Ground state of a quantum tree with two Dirichlet ends

The wires are AB, BC, BD, BE, DF, FG, DO, FO of length 1. On each, the Hamiltonian is −d²/dx². At an end marked O, ψ = 0. At the vertices A to G, ψ is continuous and its outgoing slopes add up to zero. Bound the lowest level λ₁.

Bounds are rounded outwards (lower ones down, upper ones up), and the tabulated energies are rounded up. Gaps come from the printed bounds.

The total length is 8, and cutting AB, BC, BD, BE or FG would isolate a part from O, so rearrangement onto an interval with one free end gives λ₁ ≥ π²/256 ≥ 0.0385.

The torsion function w solves −w″ = 1. Its vertex values, named after the vertices, obey Σ(own − neighbour's)/ℓ = Σℓ/2, summed over a vertex's wires, of lengths ℓ:

2A − 2B = 1
−A + 4B − C − D − E = 2
−2B + 2C = 1
−2B + 6D − 2F = 3
−2B + 2E = 1
−2D + 6F − 2G = 3
−2F + 2G = 1

So (A, B, C, D, E, F, G) = (16, 15, 16, 8, 16, 6, 7)/2.

wire | ℓ | w, with x from the first end | maximum | ∫w | ∫w²
AB | 1 | 8 − x²/2 | 8 at A | 47/6 | 61.38
BC | 1 | 15/2 + x − x²/2 | 8 at C | 47/6 | 61.38
BD | 1 | 15/2 − 3x − x²/2 | 15/2 at B | 35/6 | 35.05
BE | 1 | 15/2 + x − x²/2 | 8 at E | 47/6 | 61.38
DF | 1 | 4 − x/2 − x²/2 | 4 at D | 43/12 | 12.93
FG | 1 | 3 + x − x²/2 | 7/2 at G | 10/3 | 11.13
DO | 1 | 4 − 7x/2 − x²/2 | 4 at D | 25/12 | 5.68
FO | 1 | 3 − 5x/2 − x²/2 | 3 at F | 19/12 | 3.26

For a positive function, the least value of −w″/w is a lower bound (Barta), so λ₁ ≥ 1/max w ≥ 0.1250. As a trial state, w gives λ₁ ≤ ∫w/∫w² ≈ 39.92/252.2, at most 0.1583.

A bound on λ₂ comes from the trace of the Green function. Between vertices it is the inverse R of the conductance matrix, and 3R has the lower triangle

A: 8
B: 5 5
C: 5 5 8
D: 2 2 2 2
E: 5 5 5 2 8
F: 1 1 1 1 1 2
G: 1 1 1 1 1 2 5

Setting ψ = 0 at all vertices lowers no level, and reduces Σ1/λₙ by T = Σℓ(Rᵤᵤ + Rᵤᵥ + Rᵥᵥ)/3 = (18 + 18 + 9 + 18 + 5 + 9 + 2 + 2)/9 = 9. It leaves the lowest levels π² and π². So 1/λ₁ ≤ T + 1/π², or λ₁ ≥ 0.1098, and 1/λ₂ ≤ T + 2/π² − 1/0.1583, or λ₂ ≥ 0.346.

With more digits, the energy of w is 39.917/252.19 ≈ 0.15828, and its variance is 8/252.19 − 0.15828² ≈ 0.00667. Temple's bound is 0.15828 − 0.00667/(0.346 − 0.15828), so λ₁ ≥ 0.1227, no better than Barta's 0.1250. Each further step solves −v″ = w and replaces w by v. The table gives its energy and variance, and Temple's bound both with λ₂ ≥ 0.346 and with λ₂ ≥ 0.745, which an exact count of levels proves.

step | upper | variance | lower, with 0.346 | with 0.745 | smaller gap/upper | time so far
1 | 0.1583 | 0.00667 | 0.1227 | 0.1469 | 7.2% | <1 ms
2 | 0.15194 | 0.000156 | 0.15113 | 0.15167 | 0.18% | 2 ms
3 | 0.1516854 | 6.3×10⁻⁶ | 0.151652 | 0.151674 | 0.0075% | 3 ms
4 | 0.151675167 | 2.6×10⁻⁷ | 0.15167382 | 0.15167472 | 0.00029% | 4 ms